Which solvable potential comes closest to a string-breaking potential for bottomonium?

In the continuum in three dimensions, H = −0.2∇² + V(r), in GeV and GeV⁻¹, for two quarks of mass 5, with V(r) = −0.5/r + 2(1 − e^(−0.1r)). With n radial nodes, bound the levels (n = 0, ℓ = 1), (n = 1, ℓ = 0), (n = 1, ℓ = 1) and (n = 2, ℓ = 0) by pointwise comparison with solvable potentials. Errors, in brackets, are relative to the binding energy below V(∞) = 2.

Bounds are rounded outwards (lower ones down, upper ones up). Errors and the gap come from the printed numbers.

Let U be V plus the centrifugal term. If U − W ≥ c everywhere, min–max puts each level above c plus W's level, and U − W ≤ c puts it below. Each c is proved in interval arithmetic, for rounded parameters. Only some of the forms tried are listed. On each side the last is the best, leaving aside any that barely improves on a simpler one. Errors are measured from the middle of the node count's interval.

For n = 0, ℓ = 1, U = −0.5/r + 2(1 − e^(−0.1r)) + 0.4/r², and a validated node count gives 0.34745 < E < 0.34746.
- The Coulomb form, W = 0.2[s(s − 1)/r² − b/r], has the level 0.2[−b²/(2n + 2s)²]. With s = 2 and b = 4.85: W = 0.4/r² − 0.97/r and U − W ≥ 0.589, tightest at r ≈ 1.7. Adding 0.2[−(4.85/4)²] ≈ −0.29403 gives E ≥ 0.294 (3.2%).
- The Pöschl–Teller form, W = 0.2[α²s(s − 1)/sinh²(αr) − α²b(b + 1) sech²(αr)], has the level 0.2[−α²(b − s − 2n)²] if b > s + 2n. With α = 0.42, s = 1.56 and b = 4.28: W = 0.030820608/sinh²(0.42r) − 0.797271552 sech²(0.42r) and U − W ≥ 0.5967, tightest at r ≈ 0.98 and 2.5. Adding 0.2[−(0.42·2.72)²] ≈ −0.2610 gives E ≥ 0.335 (0.75%).
- From below, the search found no gain from moving s away from 2 in the Coulomb form.
- The oscillator form, W = 0.2[s(s − 1)/r² + b²r²], has the level 0.2[b(4n + 2s + 1)]. With s = 2 and b = 0.574: W = 0.4/r² + 0.0658952r² and U − W ≤ −0.1498, tightest at r ≈ 2.1. Adding 0.2[0.574·5] ≈ 0.5740 gives E ≤ 0.425 (4.7%).
- Pöschl–Teller, with α = 0.2, s = 2 and b = 16.1: W = 0.016/sinh²(0.2r) − 2.20248 sech²(0.2r) and U − W ≤ 2.0023, tightest at r ≈ 2.0 and ∞. Adding 0.2[−(0.2·14.1)²] ≈ −1.5905 gives E ≤ 0.412 (3.9%).
- The trigonometric Rosen–Morse form, W = 0.2[s(s − 1)α²/sin²(αr) − bα cot(αr)], has the level 0.2[−b²/(2n + 2s)² + α²(n + s)²] inside a wall at π/α. With α = 0.48, s = 2.23 and b = 4.51: W = 0.126392832/sin²(0.48r) − 0.43296 cot(0.48r) and U − W ≤ 0.32924, tightest at r ≈ 1.0 and 2.5. Adding 0.2[1.0704² − (4.51/4.46)²] ≈ 0.02464 gives E ≤ 0.3539 (0.39%).
- From above, the search found no gain from moving s away from 2 in the oscillator form.
The gap is 1.1%. This is how far the two best curves lie from U:
r | 0.68 | 1.2 | 1.8 | 2.7 | 3.7
probability inside r | 2% | 16% | 47% | 85% | 98%
Pöschl–Teller, below | 0.0324 | 0.0037 | 0.0057 | 0.0014 | 0.0405
trigonometric Rosen–Morse, above | 0.0184 | 0.0014 | 0.0029 | 0.0007 | 0.0386

For n = 1, ℓ = 0, U = −0.5/r + 2(1 − e^(−0.1r)), and a validated node count gives 0.4319 < E < 0.4320.
- Coulomb, with s = 1 and b = 4.83: W = −0.966/r and U − W ≥ 0.586, tightest at r ≈ 1.7. Adding 0.2[−(4.83/4)²] ≈ −0.292 gives E ≥ 0.29 (9.1%).
- Pöschl–Teller, with α = 0.78, s = 0.65 and b = 3.34: W = −0.0276822/sinh²(0.78r) − 1.763824608 sech²(0.78r) and U − W ≥ 0.38, tightest at r ≈ 0.18 and 2.4. Adding 0.2[−(0.78·0.69)²] ≈ −0.058 gives E ≥ 0.32 (7.1%).
- Oscillator, with s = 1 and b = 0.433: W = 0.0374978r² and U − W ≤ 0.016, tightest at r ≈ 2.8. Adding 0.2[0.433·7] ≈ 0.606 gives E ≤ 0.63 (13%).
- Pöschl–Teller, with α = 0.16, s = 1 and b = 19.6: W = −2.0672512 sech²(0.16r) and U − W ≤ 2.013, tightest at r ≈ 2.7 and ∞. Adding 0.2[−(0.16·16.6)²] ≈ −1.411 gives E ≤ 0.61 (11%).
- Trigonometric Rosen–Morse, with α = 0.58, s = 1.08 and b = 3.16: W = 0.005812992/sin²(0.58r) − 0.36656 cot(0.58r) and U − W ≤ 0.2846, tightest at r ≈ 0.28 and 2.8. Adding 0.2[1.2064² − (3.16/4.16)²] ≈ 0.1757 gives E ≤ 0.461 (1.9%).

For n = 1, ℓ = 1, U = −0.5/r + 2(1 − e^(−0.1r)) + 0.4/r², and a validated node count gives 0.6595 < E < 0.6596.
- Coulomb, with s = 2 and b = 7.25: W = 0.4/r² − 1.45/r and U − W ≥ 0.822, tightest at r ≈ 2.5. Adding 0.2[−(7.25/6)²] ≈ −0.29201 gives E ≥ 0.52 (10%).
- Pöschl–Teller, with α = 0.3, s = 1.52 and b = 7.02: W = 0.0142272/sinh²(0.3r) − 1.0134072 sech²(0.3r) and U − W ≥ 0.8621, tightest at r ≈ 0.92 and 3.9. Adding 0.2[−(0.3·3.5)²] ≈ −0.2205 gives E ≥ 0.641 (1.4%).
- Oscillator, with s = 2 and b = 0.357: W = 0.4/r² + 0.0254898r² and U − W ≤ 0.136, tightest at r ≈ 3.5. Adding 0.2[0.357·9] ≈ 0.643 gives E ≤ 0.78 (9.0%).
- Pöschl–Teller, with α = 0.14, s = 2 and b = 21.9: W = 0.00784/sinh²(0.14r) − 1.9659192 sech²(0.14r) and U − W ≤ 2.0128, tightest at r ≈ 3.2. Adding 0.2[−(0.14·17.9)²] ≈ −1.2560 gives E ≤ 0.757 (7.3%).
- Trigonometric Rosen–Morse, with α = 0.36, s = 2.42 and b = 6.03: W = 0.089071488/sin²(0.36r) − 0.43416 cot(0.36r) and U − W ≤ 0.5261, tightest at r ≈ 0.99 and 4.1. Adding 0.2[1.2312² − (6.03/6.84)²] ≈ 0.1477 gives E ≤ 0.674 (1.1%).

For n = 2, ℓ = 0, U = −0.5/r + 2(1 − e^(−0.1r)), and a validated node count gives 0.7277 < E < 0.7278.
- Coulomb, with s = 1 and b = 7.33: W = −1.466/r and U − W ≥ 0.828, tightest at r ≈ 2.5. Adding 0.2[−(7.33/6)²] ≈ −0.2985 gives E ≥ 0.52 (16%).
- Pöschl–Teller, with α = 0.51, s = 0.61 and b = 5.65: W = −0.012375558/sinh²(0.51r) − 1.95452145 sech²(0.51r) and U − W ≥ 0.655, tightest at r ≈ 0.19 and 3.6. Adding 0.2[−(0.51·1.04)²] ≈ −0.056 gives E ≥ 0.59 (11%).
- Oscillator, with s = 1 and b = 0.305: W = 0.018605r² and U − W ≤ 0.239, tightest at r ≈ 4.3. Adding 0.2[0.305·11] ≈ 0.671 gives E ≤ 0.91 (14%).
- Pöschl–Teller, with α = 0.12, s = 1 and b = 24.8: W = −1.8427392 sech²(0.12r) and U − W ≤ 2.011, tightest at r ≈ 4.2 and ∞. Adding 0.2[−(0.12·19.8)²] ≈ −1.129 gives E ≤ 0.89 (13%).
- Trigonometric Rosen–Morse, with α = 0.41, s = 1.25 and b = 4.18: W = 0.01050625/sin²(0.41r) − 0.34276 cot(0.41r) and U − W ≤ 0.506, tightest at r ≈ 0.40 and 4.5. Adding 0.2[1.3325² − (4.18/6.5)²] ≈ 0.2724 gives E ≤ 0.779 (4.0%).

By these comparisons, the step from (n = 0, ℓ = 1) up to (n = 1, ℓ = 0) is between −0.04 and 0.13, which leaves their order open.